Building the Kantorovich potential of six electrons on 11 sites of a triangular lattice

A finite lattice model has six electrons, at most one per site. Along two unit vectors at 60°, the sites are A (2,0), B (2,1), C (3,1), D (0,2), E (1,2), F (2,2), G (3,2), H (0,3), J (1,3), K (2,3), L (1,4):

    A
     B C
  D E F G
   H J K
      L

The softened Coulomb pair energy 120/(r + 2) is rounded to w = 40, 32, 30, 26, 24, 21 at squared distances r² = 1, 3, 4, 7, 9, 13. The mean occupations are ρ = A 0.35, B 0.7, C 0.35, D 0.65, E 0.95, F 0.65, G 0.35, H 0.65, J 0.65, K 0.35, L 0.35. A plan is a mixture of configurations (lists of occupied sites) with these means, and V is the least mean repulsion of any plan. No quantum state with these occupations has less.

The pair energies are
   B  C  D  E  F  G  H  J  K  L
A 40 32 30 32 30 26 26 26 24 21
B    40 32 40 40 32 30 32 30 26
C       26 32 40 40 26 30 32 26
D          40 30 24 40 32 26 26
E             40 30 40 40 32 30
F                40 32 40 40 32
G                   26 32 40 30
H                      40 30 32
J                         40 40
K                            40

Given any potential u on the sites, call a configuration's repulsion minus its sum of u its net energy. If c is the lowest of the 462 net energies, averaging gives V ≥ c + Σ u_i ρ_i. Start from u = 0. The lowest configuration is ACDGHL, so V ≥ c = 32 + 30 + 26 + 26 + 21 + 26 + 40 + 26 + 26 + 24 + 40 + 26 + 26 + 30 + 32 = 431.

If every lowest configuration has at most k electrons in a set S, but ρ(S) > k, raising u on S by δ gains δ(ρ(S) − k), until a fuller configuration ties. Each step scans many sets for an S with a large gain. It lists the configurations that are lowest, then one that ties with them soonest and its present net energy. A site written twice counts double, and is raised by 2δ.
1. S = BCEFHJ has ρ = 3.95 but gets 2 from ACDGHL. ABCHJL has 4 there, at 467, so δ = 36/2 = 18. Now u = (0, 18, 18, 0, 18, 18, 0, 18, 18, 0, 0), c = 395, V ≥ 466.1.
2. S = BEFJ has ρ = 2.95 but gets at most 2 from ABCHJL, ACDFHL, ACDGHL, ACEGHL. ABCFHJ has 3 there, at 504 − 18 − 18 − 18 − 18 − 18 = 414, so δ = 19. Now u = (0, 37, 18, 0, 37, 37, 0, 18, 37, 0, 0), c = 357, V ≥ 484.15.
3. S = DGK has ρ = 1.35 but gets none from ABCFHJ, ABCHJL, BCEHJL. ABEGHJ has 1 there, at 492 − 37 − 37 − 18 − 37 = 363, so δ = 6. Now u = (0, 37, 18, 6, 37, 37, 6, 18, 37, 6, 0), c = 357, V ≥ 492.25.
4. S = DEFK has ρ = 2.6 but gets at most 2 from ABCFHJ, ABCHJL, ABEGHJ, ABFGHJ, BCDEJL, BCDFHJ, BCDFJL, BCEGHJ, BCEHJL. BCDEFJ has 3 there, at 534 − 37 − 18 − 6 − 37 − 37 − 37 = 362, so δ = 5. Now u = (0, 37, 18, 11, 42, 42, 6, 18, 37, 11, 0), c = 347, V ≥ 495.25.
5. S = ADEGHKL has ρ = 3.65 but gets at most 3 from BCDEFJ, BCDEJL, BCDFHJ, BCDFJL. ACEFHL has 4 there, at 471 − 18 − 42 − 42 − 18 = 351, so δ = 4. Now u = (4, 37, 18, 15, 46, 42, 10, 22, 37, 15, 4), c = 335, V ≥ 497.85.
6. S = DEH has ρ = 2.25 but gets 2 from ACEFHL, BCDEJL. BCDEHK has 3 there, at 496 − 37 − 18 − 15 − 46 − 22 − 15 = 343, so δ = 8. Now u = (4, 37, 18, 23, 54, 42, 10, 30, 37, 15, 4), c = 319, V ≥ 499.85.
7. S = ABFJK has ρ = 2.7 but gets 2 from ACEFHL, BCDEHK, BCDEJL, BDEGHJ. ABEFHL has 3 there, at 491 − 4 − 37 − 54 − 42 − 30 − 4 = 320, so δ = 1. Now u = (5, 38, 18, 23, 54, 43, 10, 30, 38, 16, 4), c = 317, V ≥ 500.55.
8. S = FGK has ρ = 1.35 but gets at most 1 from ABEFHL, ABEGHJ, ACEFHL, BCDEHK, BCDEJK, BCDEJL, BDEGHJ. BDEFGH has 2 there, at 516 − 38 − 23 − 54 − 43 − 10 − 30 = 318, so δ = 1. Now u = (5, 38, 18, 23, 54, 44, 11, 30, 38, 17, 4), c = 316, V ≥ 500.9.
9. S = GKL has ρ = 1.05 but gets 1 from ABEFHL, ABEGHJ, ACEFHL, BCDEHK, BCDEJK, BDEFGH, BDEFGJ, BDEFHK, BDEGHJ. BDEFGL has 2 there, at 492 − 38 − 23 − 54 − 44 − 11 − 4 = 318, so δ = 2. Now u = (5, 38, 18, 23, 54, 44, 13, 30, 38, 19, 6), c = 314, V ≥ 501.
10. S = ABCDFGHJKL has ρ = 5.05 but gets 5 from ABEFHL, ABEGHJ, ACEFHL, BCDEHK, BCDEJK, BDEFGH, BDEFGJ, BDEFGL, BDEFHK, BDEGHJ, BDEGHL, BDEGJL. BDFGHJ has 6 there, at 502 − 38 − 23 − 44 − 13 − 30 − 38 = 316, so δ = 2. Now u = (7, 40, 20, 25, 54, 46, 15, 32, 40, 21, 8), c = 304, V ≥ 501.1.
11. S = EFHJJKL has ρ = 4.25 but gets at most 4 from ABEFHL, ABEGHJ, ACEFHL, BCDEHK, BCDEJK, BDEFGH, BDEFGJ, BDEFGL, BDEFHK, BDEGHJ, BDEGHL, BDEGJL, BDFGHJ. AEFGHJ has 5 there, at 500 − 7 − 54 − 46 − 15 − 32 − 40 = 306, so δ = 2. Now u = (7, 40, 20, 25, 56, 48, 15, 34, 44, 23, 10), c = 296, V ≥ 501.6.

No set is short now, yet the lowest configurations still can't be mixed into ρ. Maximizing over all potentials at once, a linear program, gives u = (7, 38, 18, 25.5, 54.5, 46.5, 12.5, 34.5, 45, 23, 10.5), c = 300 and V ≥ 501.7. Its lowest configurations do yield a plan, which attains that bound:
probability | configuration | repulsion | sum of u
0.2 | BCDEJK | 504 | 204
0.15 | ACEFHL | 471 | 171
0.15 | AEFGHJ | 500 | 200
0.15 | BDEFHK | 522 | 222
0.1 | BDEFJL | 520 | 220
0.1 | BDEGHJ | 510 | 210
0.05 | ABEFHL | 491 | 191
0.05 | BDEGJL | 486 | 186
0.05 | BDFGHJ | 502 | 202
Hence V = 0.2·504 + 0.15·471 + 0.15·500 + 0.15·522 + 0.1·520 + 0.1·510 + 0.05·491 + 0.05·486 + 0.05·502 = 501.7, which is 47.72 below the mean field, Σ_{i<j} w_ij ρ_i ρ_j ≈ 549.42. Relative to that 47.72, the gap was 148% initially, 20% after step 3, 3.9% after step 6, 1.5% after step 9 and 0.21% after step 11.